A one-dimensional cluster A₂BC with contact forces

The real line holds two bosons A of mass 2, one particle B of mass 1 and one particle C of mass 2. H = Σpᵢ²/2mᵢ + Σgᵢⱼδ(xᵢ − xⱼ) over six pairs (ħ = 1), where g(AA) = 1, g(AB) = 0, g(AC) = −2 and g(BC) = −2. Is A₂BC stable, and where is the bottom E of its spectrum?

Decimal bounds, including those on the margin of stability, are rounded outwards (lower ones down, upper ones up). Percentages come from the printed bounds.

A pair of reduced mass μ has the cusp exp(−κ|x|), with κ = −μg: κ(AA) = −1 × 1 = −1, κ(AB) = 0 × 2/3 = 0, κ(AC) = 2 × 1 = 2 and κ(BC) = 2 × 2/3 = 4/3. So AC is bound at −½ × 2 × 2 = −2 and BC is bound at −½ × 4/3 × 2 = −4/3.

Hall–Post: the internal kinetic energy is the sum of the pairs' relative ones with weights (mᵢ + mⱼ)/7, and each weight divides that pair's energy. Dropping the AA repulsion leaves E ≥ −2 × 2/(4/7) − (4/3)/(3/7) = −91/9 ≥ −10.1112.

Barta: E is at least the least Hψ/ψ of any positive ψ. The product ψ of the six cusps cancels every δ, and decays in each gap at the rate a = Σκ of the pairs spanning it. With vᵢ = −∂ᵢ ln ψ/mᵢ, the six orderings up to reflection have
ordering | a | v | Hψ/ψ = −Σ½mv² | probability
AABC | 1, 4, 16/3 | −1/2, −3/2, −4/3, 8/3 | −1/4 − 9/4 − 8/9 − 64/9 = −21/2 | 1/24
AACB | 1, 4, 4/3 | −1/2, −3/2, 4/3, 4/3 | −1/4 − 9/4 − 16/9 − 8/9 = −31/6 | 1/6
ABAC | 1, 7/3, 16/3 | −1/2, −4/3, −3/2, 8/3 | −1/4 − 8/9 − 9/4 − 64/9 = −21/2 | 1/14
ABCA | 1, 7/3, 1 | −1/2, −4/3, 2/3, 1/2 | −1/4 − 8/9 − 4/9 − 1/4 = −11/6 | 8/21
ACAB | 1, 7/3, 4/3 | −1/2, −2/3, 1/2, 4/3 | −1/4 − 4/9 − 1/4 − 8/9 = −11/6 | 2/7
BAAC | 4/3, 7/3, 16/3 | −4/3, −1/2, −3/2, 8/3 | −8/9 − 1/4 − 9/4 − 64/9 = −21/2 | 3/56
The least value, in AABC, ABAC and BAAC, proves E ≥ −21/2 = −10.5000. The probabilities go as 1/Πa, and averaging gives E ≤ −23/6 ≤ −3.8333.

The v need not be a gradient. Squaring ∂ᵢ + mᵢvᵢ proves E ≥ −max Σ½mv² whenever the separation speeds of two neighbours, before and after their exchange, add up to at least −2g: −2 for AA, 0 for AB, 4 for AC and 4 for BC. The optimum rounds to this, with v reversed and negated in mirror images.
ordering | v | Σ½mv²
AABC | −0.08, −1.08, −1.22, 1.78 | 5.0854
AACB | −0.46, −1.46, 0.94, 1.94 | 5.1086
ABAC | −0.47, −1.03, −0.89, 1.88 | 5.07785
ABCA | −1.07, −1.66, 0.34, 1.57 | 5.1032
ACAB | −1.47, −0.49, 1.11, 1.7 | 5.0781
BAAC | −0.77, −0.21, −1.21, 1.81 | 5.08075
In AACB, for instance, AA has 2 × (−1) = −2, AC has 2.4 + 1.6 = 4 with ACAB and CB has 1 + 3 = 4 with AABC. Hence E ≥ −5.1086.

For an upper bound, let the rate in a gap depend freely on the two groups that it separates: a = 1.8 for A–ABC, 1.6 for B–A₂C, 4.5 for C–A₂B, 3.9 for A₂–BC and 3 for AB–AC.
ordering | probability | v | Σ½mv² | contacts Σga
AABC | 0.0742 | −0.9, −1.05, −0.6, 2.25 | 7.155 | 1.8 − 9 = −7.2
AACB | 0.2086 | −0.9, −1.05, 1.15, 1.6 | 4.515 | 1.8 − 7.8 − 3.2 = −9.2
ABAC | 0.0964 | −0.9, −1.2, −0.75, 2.25 | 7.155 | −9
ABCA | 0.2411 | −0.9, −1.2, 0.6, 0.9 | 2.700 | −6 − 3.6 = −9.6
ACAB | 0.2712 | −0.9, −0.6, 0.7, 1.6 | 2.940 | −3.6 − 6 = −9.6
BAAC | 0.1085 | −1.6, −0.7, −0.75, 2.25 | 7.395 | 3 − 9 = −6
The unrounded entries give E ≤ −4.4769, and sums of 3, 8 and 24 such functions, with identical particles told apart and then symmetrized, give −4.6049, −4.6437 and −4.6625 (1.4 s).

Against E ≤ −4.6625, relative gaps are 117% for Hall–Post, 125% for Barta and 9.2% for the unrounded v, whose bound is −5.0899 (20 ms). Dropping the AA repulsion lowers that to −5.846. Uncertified, the optimum's multipliers (and the trial state) give probability 0.206 (0.255) to ACAB, 0.212 (0.212) to AACB and 0.164 (0.208) to ABCA, the trial state's three likeliest orderings, while ⟨δ⟩ is 0.41 (0.75) for AA, 0.75 (0.87) for AB, 1.93 (1.82) for AC and 1.44 (1.40) for BC.

The same bound on the fragments gives thresholds of at least −3.6037 for B + A₂C, at least −3.4796 for A + ABC, −2 for AB + AC, −4/3 for A₂ + BC and 0 for C + A₂B. So A₂BC is stable, by at least 1.0588, or about 23% of |E|.